Delsarte–Yudin and Cohn–Woo three-point bounds for 11 axes on ℝP² with the long-range repulsion −r

N = 11 undirected axes in ℝ³ act as classical particles. Two at an angle θ have the distance r = sin θ. The energy E sums −r over all 55 pairs, and E₀ is its minimum.

Bounds are rounded outwards (lower ones down, upper ones up). The percentages that pairs and triples leave or close come from the printed bounds.

With t = cos²θ, a pair has f(t) = −(1 − t)^(1/2). The zonal polynomials of ℝP² are P₁ = (3t − 1)/2, P₂ = (35t² − 30t + 3)/8, P₃ = (231t³ − 315t² + 105t − 5)/16, P₄ = (6435t⁴ − 12012t³ + 6930t² − 1260t + 35)/128, … By the addition theorem, each structure factor S_k = 1 + (2/11) Σ_pairs P_k(t) is a sum of squares. For h = Σ c_k P_k,
E = 60.5 c₀ − 5.5 h(1) + Σ_pairs (f − h) + 5.5 Σ_(k≥1) c_k S_k,
so E₀ ≥ 60.5 c₀ − 5.5 h(1) if h ≤ f and c₁, c₂, … ≥ 0.

Where should h touch f? The uniform moments are ⟨t^j⟩ = 1/3, 1/5, 1/7, 1/9, … If S₁ to S_m vanished, a particle's 10 partners would have Σ t^j = 11⟨t^j⟩ − 1 = 8/3, 6/5, 4/7, 2/9, … up to j = m. Rule m, the Gauss or Radau quadrature for these sums, puts w partners at each root t of a polynomial. As f's derivatives are nonnegative, its Hermite interpolant there is an h ≤ f. Each has c_k ≥ 0, and proves E₀ ≥ 5.5 Σ w f. The last column is the rule's own 1 + Σ w P_(m+1)(t), which no real configuration can make negative. All entries are calculated from the unrounded t and w.
m | polynomial | t (w) | f(t) | lower bound | S_(m+1)
1 | 15t − 4 | 4/15 (10) | −0.8563 | −47.100 | −2.1
2 | t(20t − 9) | 0 (4.07), 9/20 (5.93) | −1.000, −0.7416 | −46.5788 | −0.45
3 | 175t² − 90t + 3 | 0.036 (4.78), 0.478 (5.22) | −0.9819, −0.7222 | −46.55542 | 2.6
At m = 4, the rule has a root outside (0, 1). Rule 3 has S₅ = 1.8, S₆ = −1.2, S₇ = 1.8, S₈ = 1.3, S₉ = 1.8. Imposing S_k ≥ 0 up to k = 16 gives −46.55409.

For an explicit h of degree 3, round the nodes to 0.05, 0.05, 0.5, 0.5 (doubled where h is tangent). Calculated unrounded and shown to 7 decimals, f's divided differences are
order 0: −0.9746794, −0.9746794, −0.7071068, −0.7071068
order 1: 0.5129892, 0.5946059, 0.7071068
order 2: 0.1813705, 0.250002
order 3: 0.1525144
h = −0.9746794 + 0.5129892(t − 0.05) + 0.1813705(t − 0.05)² + 0.1525144(t − 0.05)²(t − 0.5)
= −1.0000661 + 0.5028591t + 0.0898619t² + 0.1525144t³
= −0.7926863 + 0.459215 P₁ + 0.0680768 P₂ + 0.0105638 P₃.
Here f − h = (t − 0.05)²(t − 0.5)² f⁽⁴⁾(ξ)/24 ≥ 0, h(1) = −0.2548307 and E₀ ≥ −46.5560.

Could real particles follow rule 3? Call its shells A, B. The polynomials ℓ_a = Σ ℓ_ak P_k that are 1 on shell a and 0 on the others are 0.3279 − 1.5062 P₁, 0.6721 + 1.5062 P₁. Sums of their products would be uniform averages, so a pair in shell c, at t, would carry 11 Σ ℓ_ak ℓ_bk P_k(t)/n_k − ℓ_a(1)δ_bc − ℓ_b(1)δ_ac triangles with the other sides a and b, where n_k = 1, 5 counts harmonics. The table uses the unrounded t and ℓ.
ab on c | Gram determinant (best signs) | count
AA on A | 0.906 | 1.312
AB on A | 0.499 | 2.473
BB on A | 0.188 | 2.742
AA on B | 0.499 | 2.269
AB on B | 0.188 | 2.516
BB on B | 0.227 | 1.699
The counts aren't all integers.

For three distinct particles x, y, z let u = x·y, v = x·z, p = y·z − uv and q = (1 − u²)(1 − v²). The zonal polynomials of the azimuths about x become Q₀ = 1, Q₁ = p, Q₂ = 2p² − q, Q₃ = 4p³ − 3pq, Q₄ = 8p⁴ − 8p²q + q², Q₅ = 16p⁵ − 20p³q + 5pq², … Averaged over triples, for i, j of the parity of k, M_k[i, j] = 9⟨u^i v^j Q_k⟩ + ⟨u^(i+j) (1 − u²)^k⟩ is positive semidefinite, by the same addition theorem, and the Gram determinant requires q ≥ p². A semidefinite program adds this up to total degree D, and interval arithmetic verifies its bound.
D | moments | nearest shells t (w) with w > 0.06, uncertified | lower bound | seconds
12 | 33 | 1×10⁻⁵ (2.6), 0.1 (2.3), 0.37 (0.3), 0.49 (4.8) | −46.55316 | 0.3
16 | 63 | 1×10⁻⁵ (2.2), 0.05 (2.1), 0.26 (0.9), 0.43 (2.1), 0.52 (2.7) | −46.550803 | 0.8
20 | 107 | 0.002 (1.5), 0.02 (2.3), 0.15 (1), 0.39 (1.8), 0.51 (3.5) | −46.550334 | 4.0
24 | 168 | 0.01 (3.4), 0.11 (1.1), 0.26 (0.5), 0.4 (1.6), 0.51 (3.4) | −46.550174 | 30
At D = 24 the partners aren't all resolved into sharp shells. Each t is a group's mean, and the rms spread about the means is 0.02.

The best of 1000 numerical descents has, numerically, the point group D5d, 3 kinds of site (5 + 5 + 1) and the Delaunay coordinations 5 (×6), 6 (×5). Its pairs lie at t = 0.005 (×10), 0.006 (×5), 0.042 (×5), 0.114 (×5), 0.309 (×5), 0.419 (×5), 0.490 (×5), 0.503 (×10), 0.537 (×5), where f = −0.9974, −0.9970, −0.9788, −0.9411, −0.8315, −0.7620, −0.7141, −0.7053, −0.6802 (at the unrounded t). Its verified energy gives −46.550174 ≤ E₀ ≤ −46.549846. Random positions average −43.197, so the correlation energy (the amount that the upper bound saves) is 3.353. Pairs alone leave 0.13% of the correlation energy. Triples close 21.9% of that at D = 12, 77.5% at D = 16, 88.5% at D = 20 and 92.3% at D = 24, leaving 0.0098%. About 10% of that remainder is lost in verifying the solver's answer.

At D = 16 the gain over pairs (uncertified) falls to 33% without M₁, 37% without M₂, 52% without M₃ and 90% without M₄. It stays above 95% without any one of q ≥ p², M₀ and M₅. These tests don't cover the other constraints. At D = 24, no pair's slack can exceed the gap, so interval bounds on it show that a ground state has every r ≥ 0.43.